Three different atoms in a one-dimensional trap

Atoms A, B and C of masses 4, 1 and 2 move on a continuous line, each in a harmonic trap with ħ = ω = 1. Pairs repel by gδ(x − x′), with g(AB) = 2, g(AC) = 5 and g(BC) = 1. E is the lowest level of even parity of the internal motion, without the centre of mass's ½.

Bounds are rounded outwards (lower ones down, upper ones up). Gaps come from the printed numbers.

In mass-scaled coordinates this is a plane oscillator, where a pair of reduced mass μ makes a δ line of strength γ = g√μ: 2√(4/5) = 1.7889 for AB, 5√(4/3) = 5.7735 for AC and 1√(2/3) = 0.81650 for BC. Each ordering fills a wedge of angle φ, with cos²φ = (4/5) × (4/3)/4² = 1/15 (75.037°) for BAC, cos²φ = (4/5) × (2/3)/1² = 8/15 (43.089°) for ABC and cos²φ = (4/3) × (2/3)/2² = 2/9 (61.874°) for ACB. Free levels are 1, 3, 3, 3, 5, 5, 5, 5, …, and hard cores on all three pairs give 1 + 180°/75.037° in BAC, so 1 ≤ E ≤ 3.399.

In the free state with (0, 0) quanta along and across AB, √π V = 1.7889 + 5.7735 + 0.81650 ≈ 8.379, so first order estimates 1 + 8.379/√π = 5.727, beyond even the hard-core value.

Weinstein weakens each line by letting it act on only n Hermite modes. With G their free resolvent, each negative eigenvalue of 1/γ + G(ε) is a level lifted above ε. Take ε = 2.25 and the mode exp(−x²/2), which leaves 1.75 for the motion across. On one line G = Γ(−0.625)/2Γ(−0.125) = 0.2175. Between lines √π G = Σⱼ C(2j, j) 4⁻ʲ cos²ʲφ/(2j + 1 − ε):
AB and AC: −1/1.25 + (1/30)/0.75 + (1/600)/2.75 + (1/10800)/4.75 + 5.40×10⁻⁶/6.75 + …, so the whole series gives G = −0.4259
AB and BC: −1/1.25 + (4/15)/0.75 + (8/75)/2.75 + (32/675)/4.75 + (224/10125)/6.75 + …, so G = −0.2202
AC and BC: −1/1.25 + (1/9)/0.75 + (1/54)/2.75 + (5/1458)/4.75 + 0.000667/6.75 + …, so G = −0.3635.
On AB, AC and BC, 1/γ + G = [[0.5590 + 0.2175, −0.4259, −0.2202], [−0.4259, 0.1732 + 0.2175, −0.3635], [−0.2202, −0.3635, 1.2247 + 0.2175]], with eigenvalues −0.0084, 1.05 and 1.57. Of one free level under 2.25, none can stay, so E ≥ 2.25. At 2.3, [[0.823, −0.407, −0.188], [−0.407, 0.437, −0.340], [−0.188, −0.340, 1.489]] lifts zero of one, too few.

Rayleigh–Ritz with polynomials in each wedge's polar coordinates gives upper bounds. Gaps are relative to the shift from 1, about 1.65.
n | trial functions | lower | upper | gap | time
1 | 7 | 2.25 | 2.75 | 30% | 0.12 s
2 | 19 | 2.616 | 2.655 | 2.4% | 0.15 s
4 | 61 | 2.6478 | 2.6540 | 0.38% | 0.17 s
8 | 127 | 2.6524 | 2.6540 | 0.097% | 0.26 s
16 | 271 | 2.65350 | 2.65393 | 0.026% | 0.54 s
32 | 433 | 2.65379 | 2.65393 | 0.0085% | 1.3 s
So 2.65379 ≤ E ≤ 2.65393. Eight modes give 2.081 without AB (whose trial ⟨V⟩ is 0.269), 1.790 without AC (whose trial ⟨V⟩ is 0.165) and 2.314 without BC (whose trial ⟨V⟩ is 0.208).

The same methods enclose the other low levels of this symmetry.
level | free | bounds (lower at n = 8) | all cores hard
second | 3 | [3.254622, 3.254625] | 1 + 180°/61.874° ≈ 3.909 in ACB
third | 3 | [4.102639, 4.102708] | 1 + 180°/43.089° ≈ 5.177 in ABC
fourth | 3 | [4.5251, 4.5296] | 3 + 180°/75.037° ≈ 5.399 in BAC
fifth | 5 | [5.225789, 5.225794] | 1 + 360°/75.037° ≈ 5.798 in BAC
sixth | 5 | [5.397578, 5.397580] | 3 + 180°/61.874° ≈ 5.909 in ACB

Scaling all couplings:
g(AB), g(AC), g(BC) | lower at n = 16 | upper
0.2, 0.5, 0.1 | 1.397424 | 1.397445
1, 2.5, 0.5 | 2.20519 | 2.20552
4, 10, 2 | 3.04950 | 3.04979
20, 50, 10 | 3.346034 | 3.346080